Rydberg blockade on a trivalent cage of 6 quadrilaterals and 6 hexagons, at detuning Δ = 0.5

Among 20 atoms, the blockaded pairs are the path 1–2–…–20, 1–6, 1–12, 2–5, 3–10, 4–7, 8–13, 9–20, 11–16, 14–19, 15–18, 17–20. No such pair may be doubly excited. In units of half the Rabi frequency, H = −Σ σˣᵢ − Δk on the allowed configurations, where k counts excited atoms and Δ = 0.5. Bound the lowest energy E₀.

Bounds, including those on Hψ/ψ, ⟨k⟩ and the cliques' levels, are rounded outwards (lower ones down, upper ones up). Widths come from the printed bounds.

Keeping the blockade only inside the cliques {1,12}, {2,5}, {3,4}, {6,7}, {8,9}, {10,11}, {13,14}, {15,16}, {17,18}, {19,20} enlarges the space, which can only lower the energy. Each clique is then a superatom whose drive grows as √size, with lowest level −(0.5 + √(0.25 + 4×2))/2 > −1.687, so E₀ ≥ −10×1.687 = −16.87.

Off-diagonal elements are ≤ 0, so E₀ ≥ min Hψ/ψ for any ψ > 0 (Barta). The N(k) configurations with k excitations leave at most F(k) atoms free to be excited. Take ψ = 0.84ᵏ. Then Hψ/ψ (last column) is lowest for an excited set that leaves the most free:
k | N | such a set | its free atoms | F | −k/0.84 − 0.5k − 0.84F ≥
0 | 1 | {} | {1…20} | 20 | −16.8
1 | 20 | {1} | {3,4,5,7…11,13…20} | 16 | −15.14
2 | 160 | {1,5} | {3,7…11,13…20} | 14 | −15.15
3 | 660 | {2,4,6} | {8…20} | 13 | −16
4 | 1516 | {1,3,5,7} | {9,11,13…20} | 10 | −15.17
5 | 1972 | {1,3,5,7,9} | {11,13…19} | 8 | −15.18
6 | 1441 | {2,4,6,8,10,12} | {14…20} | 7 | −16.03
7 | 594 | {1,3,5,7,9,11,13} | {15,17,18,19} | 4 | −15.2
8 | 147 | {1,3,5,7,9,11,13,15} | {17,19} | 2 | −15.21
9 | 22 | {1,3,5,7,9,11,13,15,17} | {19} | 1 | −16.06
10 | 2 | {1,3,5,7,9,11,13,15,17,19} | {} | 0 | −16.91
So this ψ gives E₀ ≥ −16.91. From above, ψ = 0.8ᵏ weights the rows by N×0.64ᵏ ≈ 1, 12.8, 65.5, 173, 254, 212, 99.0, 26.1, 4.14, 0.396, 0.0231. The unrounded weights give ⟨k⟩ ≥ 4.189, so E₀ ≤ −(0.5 + 2/0.8)⟨k⟩ ≤ −12.56.

Now let ψ be any function of k. Barta gives E₀ ≥ −15.46 if every ratio r(k) = ψ(k+1)/ψ(k) has F(k)r(k) ≤ 15.46 − 0.5k − k/r(k−1). Rounding each down:
  r(0) = 15.46/20 → 0.773
  r(1) = (15.46 − 0.5 − 1/0.773)/16 → 0.854
  r(2) = (15.46 − 1 − 2/0.854)/14 → 0.865
  r(3) = (15.46 − 1.5 − 3/0.865)/13 → 0.807
  r(4) = (15.46 − 2 − 4/0.807)/10 → 0.85
  r(5) = (15.46 − 2.5 − 5/0.85)/8 → 0.884
  r(6) = (15.46 − 3 − 6/0.884)/7 → 0.81
  r(7) = (15.46 − 3.5 − 7/0.81)/4 → 0.829
  r(8) = (15.46 − 4 − 8/0.829)/2 → 0.904
  r(9) = (15.46 − 4.5 − 9/0.904)/1 → 1.004
and finally 15.46 − 5 − 10/1.004 ≈ 0.50 ≥ 0. This is a tridiagonal eigenproblem with squared off-diagonals (k+1)F(k) = 20, 32, 42, 52, 50, 48, 49, 32, 18, 10. Rayleigh's upper bound replaces F(k) by its mean (k+1)N(k+1)/N(k), giving 20, 2²×160/20 ≈ 32.0, 3²×660/160 ≈ 37.1, 4²×1516/660 ≈ 36.8, 5²×1972/1516 ≈ 32.5, 6²×1441/1972 ≈ 26.3, 7²×594/1441 ≈ 20.2, 8²×147/594 ≈ 15.8, 9²×22/147 ≈ 12.1, 10²×2/22 ≈ 9.09.

Barta's and Rayleigh's bounds, each optimized separately, with parameters counted after symmetry and widths relative to the 8.1115 that driving provably gains below −5:
  ψ(k), from the two tridiagonal eigenvalues (10 parameters): [−15.4563, −12.6354], 35%
  a factor per excited atom (4 parameters): [−16.8615, −12.5777], 53%
  × a function of k (13 parameters): [−15.4563, −12.6420], 35%
  × a factor per free atom (17 parameters, 0.1 s): [−13.7176, −12.9676], 9.2%
  × second-neighbour pair factors (23 parameters, 0.2 s): [−13.5035, −12.9838], 6.4%
  eigenvector (all 6535 configurations): [−13.1116, −13.1115]

Elsewhere ψ(k) gives [−4.24, −4.15] at Δ = −4, [−12.97, −10.77] at Δ = 0, [−25.13, −23.24] at Δ = 2 and [−200.50, −200.45] at Δ = 20. For large Δ the ends approach −10Δ − 10/Δ and −10Δ − 9.09/Δ.